Where are the electrons of Bi⁶⁶⁺?

Bi⁶⁶⁺ (chlorine-like bismuth) has 17 electrons and a fixed nucleus, with H = Σᵢ(−½∇ᵢ² − 83/rᵢ) + W (continuum, nonrelativistic, atomic units), where W sums 1/rᵢⱼ over 136 pairs. Let n count the electrons within R of the nucleus. Bound ⟨n⟩ in an exact ground state, of energy E, for R = 0.024, 0.11 and 0.24 bohr.

Bounds are rounded outwards (lower ones down, upper ones up). The gap and percentages come from the printed numbers.

The Hartree–Fock determinant [Ne] 3s² 3p⁵ ²P° gives E ≤ −15130. So for any number t, a lower bound L on H + tn gives, in the ground state, t⟨n⟩ ≥ L − E ≥ L + 15130. Smearing the 17 electrons to Gaussians of width s lowers their repulsion, and their difference from a screening charge (charges q shaped like exp(−r²/a²)) has a positive Coulomb energy. Dropping that square gives Onsager's inequality W ≥ Σᵢu(rᵢ) − D, with u(r) = maxₛ[Σq erf(r/√(a² + s²))/r − 1/(√(2π)s)] and D = ΣΣqq′/√(π(a² + a′²)). That leaves independent electrons, whose lowest levels we add up. At t = 0, (q, a) = (1.9, 0.018), (6.6, 0.053), (8.4, 0.15) gives D ≤ 1360.79 (the unrounded sum of self-energies near 80.0, 328, 188 and cross terms near 253, 119, 393). At a few radii, with one term for each Gaussian and the smeared electron's self-energy last, adding the terms as rounded:

r | best s | u(r) | screened charge 83 − ru
0.01 | 0.012 | 92 + 136 + 63 − 33 = 258 | 80.4
0.02 | 0.015 | 73 + 129 + 63 − 27 = 238 | 78.2
0.05 | 0.025 | 37.2 + 102.0 + 60.2 − 16.0 = 183.4 | 73.8
0.1 | 0.044 | 18.9 + 63.4 + 53.3 − 9.1 = 126.5 | 70.4
0.2 | 0.085 | 9.5 + 32.8 + 37.8 − 4.7 = 75.4 | 67.9
0.5 | 0.24 | 3.79 + 13.15 + 16.59 − 1.66 = 31.87 | 67.1

Lower bounds on the filled levels of −½∇² − 83/r + u are 1s² −3202.76, 2s² −703.22, 2p⁶ −688.67, 3s² −287.37, 3p⁵ −281.53, so E ≥ −13926.37 − 1360.79 ≥ −15288. That gap, 158 or 1.0% of the upper bound's size, gets divided by t, so t can't be small, while a large t distorts the atom.

The term tn is a barrier of radius R for t > 0, which bounds the count from below, and a well for t < 0, which bounds it from above. The screening is refitted each time. The table has the best t tried from a round series, and, if that gives information, a smaller and a larger one (or two smaller ones for the well at R = 0.24, where the deepest tried was best).

R | t | L | count
0.024 | 500 | −14337 | ≥ 1.5
0.024 | 1000 | −13455 | ≥ 1.6
0.024 | 2000 | −11970 | ≥ 1.5
0.024 | −500 | −16310 | ≤ 2.4
0.024 | −1000 | −17409 | ≤ 2.3
0.024 | −2000 | −19919 | ≤ 2.4
0.11 | 150 | −13783 | ≥ 8.9
0.11 | 300 | −12353 | ≥ 9.2
0.11 | 700 | −9932 | ≥ 7.4
0.11 | −50 | −15805 | ≤ 13.5
0.11 | −100 | −16401 | ≤ 12.8
0.11 | −200 | −17702 | ≤ 12.9
0.24 | 50 | −14493 | ≥ 12.7
0.24 | 100 | −13736 | ≥ 13.9
0.24 | 200 | −12441 | ≥ 13.4
0.24 | −200 | −18592 | ≤ 17.4 (no information)
0.24 | −500 | −23641 | ≤ 17.1 (no information)
0.24 | −1000 | −32123 | ≤ 16.993

For the barrier of height 300 and radius 0.11, (q, a) = (1.9, 0.019), (6, 0.056), (9, 0.17) gives D ≤ 1193.11 and, per electron, the lower bounds 1s² −2925.16, 2s² −475.07, 2p⁶ −438.47, 3s² −250.68, 3p⁵ −245.41, so H + tn ≥ −11159.69 − 1193.11 ≥ −12353. Hence ⟨n⟩ ≥ (−12353 + 15130)/300 ≥ 9.2.

For the well of depth 100 and radius 0.11, (q, a) = (1.7, 0.018), (6.7, 0.056), (8.4, 0.11) gives D ≤ 1517.30 and, per electron, the lower bounds 1s² −3293.12, 2s² −780.64, 2p⁶ −770.49, 3d⁷ −301.82, so H + tn ≥ −14883.20 − 1517.30 ≥ −16401. Hence ⟨n⟩ ≤ (−16401 + 15130)/(−100) ≤ 12.8.

Taking the best rows, and that the count lies between 0 and 17:

R | subshells with ⟨r⟩ < R | determinant's count | certified count | enclosed charge 83 − ⟨n⟩
0.024 | 1s | 2.0 | 1.6 to 2.3 | 80.7 to 81.4
0.11 | 1s 2s 2p | 10.2 | 9.2 to 12.8 | 70.2 to 73.8
0.24 | 1s 2s 2p 3s 3p | 16.1 | 13.9 to 16.993 | 66.007 to 69.1

The intervals span 35%, 35% and 19% of the determinant's counts. On average at most 3.1 electrons lie beyond 0.24 bohr, and at least 0.007 do.